Building the Kantorovich potential of three electrons on 12 sites of a Lieb lattice

A finite lattice model has three electrons, at most one per site. The sites are A (3,0), B (3,1), C (0,2), D (1,2), E (2,2), F (3,2), G (4,2), H (5,2), J (3,3), K (5,3), L (3,4), M (4,4):

        A
        B
  C D E F G H
        J   K
        L M

The Coulomb pair energy 60/r is rounded to w = 60, 42, 30, 27, 21, 20, 19, 17, 15, 15, 13, 12, 12 at squared distances r² = 1, 2, 4, 5, 8, 9, 10, 13, 16, 17, 20, 25, 26. The mean occupations are ρ = A 0.7, B 0.4, C 0.2, D 0.2, E 0.2, F 0.2, G 0.3, H 0.3, J 0.1, K 0.2, L 0.1, M 0.1. A plan is a mixture of configurations (lists of occupied sites) with these means, and V is the least mean repulsion of any plan. No quantum state with these occupations has less.

The pair energies are
   B  C  D  E  F  G  H  J  K  L  M
A 60 17 21 27 30 27 21 20 17 15 15
B    19 27 42 60 42 27 30 21 20 19
C       60 30 20 15 12 19 12 17 13
D          60 30 20 15 27 15 21 17
E             60 30 20 42 19 27 21
F                60 30 60 27 30 27
G                   60 42 42 27 30
H                      27 60 21 27
J                         30 60 42
K                            27 42
L                               60

Given any potential u on the sites, call a configuration's repulsion minus its sum of u its net energy. If c is the lowest of the 220 net energies, averaging gives V ≥ c + Σ u_i ρ_i. Start from the Hartree potential Σ_{j≠i} w_ij ρ_j, rounded: u = A 66, B 103, C 57, D 76, E 94, F 111, G 97, H 78, J 93, K 75, L 69, M 69. The lowest is BDK, with c = 63 − 103 − 76 − 75 = −191, so V ≥ −191 + 245.6 = 54.6.

If every lowest configuration has at most k electrons in a set S, but ρ(S) > k, raising u on S by δ gains δ(ρ(S) − k), until a fuller configuration ties. Each step scans many sets for an S with a large gain. It lists the configurations that are lowest, then one that ties with them soonest and its present net energy.
1. S = A has ρ = 0.7 but gets none from BDK. AFK has 1 there, at 74 − 66 − 111 − 75 = −178, so δ = 13. Now u = (79, 103, 57, 76, 94, 111, 97, 78, 93, 75, 69, 69), c = −191, V ≥ 63.7.
2. S = ABCGLM has ρ = 1.8 but gets 1 from AFK, BDK. AFM has 2 there, at 72 − 79 − 111 − 69 = −187, so δ = 4. Now u = (83, 107, 61, 76, 94, 111, 101, 78, 93, 75, 73, 73), c = −195, V ≥ 66.9.
3. S = AB has ρ = 1.1 but gets 1 from AFK, AFM, BDG, BDK. ABJ has 2 there, at 110 − 83 − 107 − 93 = −173, so δ = 22. Now u = (105, 129, 61, 76, 94, 111, 101, 78, 93, 75, 73, 73), c = −217, V ≥ 69.1.
4. S = ACDHL has ρ = 1.5 but gets 1 from ABJ, AFK, AFM, BDG, BDK. ADG has 2 there, at 68 − 105 − 76 − 101 = −214, so δ = 3. Now u = (108, 129, 64, 79, 94, 111, 101, 81, 93, 75, 76, 73), c = −220, V ≥ 70.6.
5. S = ABCGHKLM has ρ = 2.3 but gets 2 from ABJ, ADG, AFK, AFL, AFM, BDG, BDH, BDK. ABL has 3 there, at 95 − 108 − 129 − 76 = −218, so δ = 2. Now u = (110, 131, 66, 79, 94, 111, 103, 83, 93, 77, 78, 75), c = −224, V ≥ 71.2.
6. S = ACDEHJKLM has ρ = 2.1 but gets at most 2 from ABJ, ABL, ADG, AFK, AFL, AFM, BCG, BDG, BDH, BDK, BHL. AEH has 3 there, at 68 − 110 − 94 − 83 = −219, so δ = 5. Now u = (115, 131, 71, 84, 99, 111, 103, 88, 98, 82, 83, 80), c = −234, V ≥ 71.7.
7. S = C has ρ = 0.2 but gets none from ABJ, ABL, ADG, AEH, AFK, AFL, AFM, BDH, BDK, BHL. BCH has 1 there, at 58 − 131 − 71 − 88 = −232, so δ = 2. Now u = (115, 131, 73, 84, 99, 111, 103, 88, 98, 82, 83, 80), c = −234, V ≥ 72.1.
8. S = BEFG has ρ = 1.1 but gets 1 from ABJ, ABL, ADG, AEH, AFK, AFL, AFM, BCH, BCJ, BCK, BDH, BDK, BHL. AEG has 2 there, at 84 − 115 − 99 − 103 = −233, so δ = 1. Now u = (115, 132, 73, 84, 100, 112, 104, 88, 98, 82, 83, 80), c = −235, V ≥ 72.2.

The lowest configurations can now be mixed into ρ, and such a plan attains the bound:
probability | configuration | repulsion | sum of u
0.2 | ADG | 21 + 27 + 20 = 68 | 303
0.1 | ABJ | 60 + 20 + 30 = 110 | 345
0.1 | AEG | 27 + 27 + 30 = 84 | 319
0.1 | AEH | 27 + 21 + 20 = 68 | 303
0.1 | AFK | 30 + 17 + 27 = 74 | 309
0.1 | AFM | 30 + 15 + 27 = 72 | 307
0.1 | BCH | 19 + 27 + 12 = 58 | 293
0.1 | BCK | 19 + 21 + 12 = 52 | 287
0.1 | BHL | 27 + 20 + 21 = 68 | 303
Hence V = 0.2·68 + 0.1·110 + 0.1·84 + 0.1·68 + 0.1·74 + 0.1·72 + 0.1·58 + 0.1·52 + 0.1·68 = 72.2, which is 50.62 below the mean field, Σ_{i<j} w_ij ρ_i ρ_j = 122.82. Relative to that 50.62, the gap was 35% initially, 10% after step 2, 3.2% after step 4, 0.99% after step 6 and 0.20% after step 7.

An error in the potential leaves the bound valid, at this price:
change | a lowest configuration | change in c | change in Σ u_i ρ_i | loss
u_A + 5 | ABJ | −5 | 3.5 | 1.5
u_A − 5 | BCH | 0 | −3.5 | 3.5
u_H + 5 | AEH | −5 | 1.5 | 3.5
u_H − 5 | ABJ | 0 | −1.5 | 1.5
u_E + 5 | AEG | −5 | 1 | 4
u_E − 5 | ABJ | 0 | −1 | 1
u_J + 5 | ABJ | −5 | 0.5 | 4.5
u_J − 5 | ABL | 0 | −0.5 | 0.5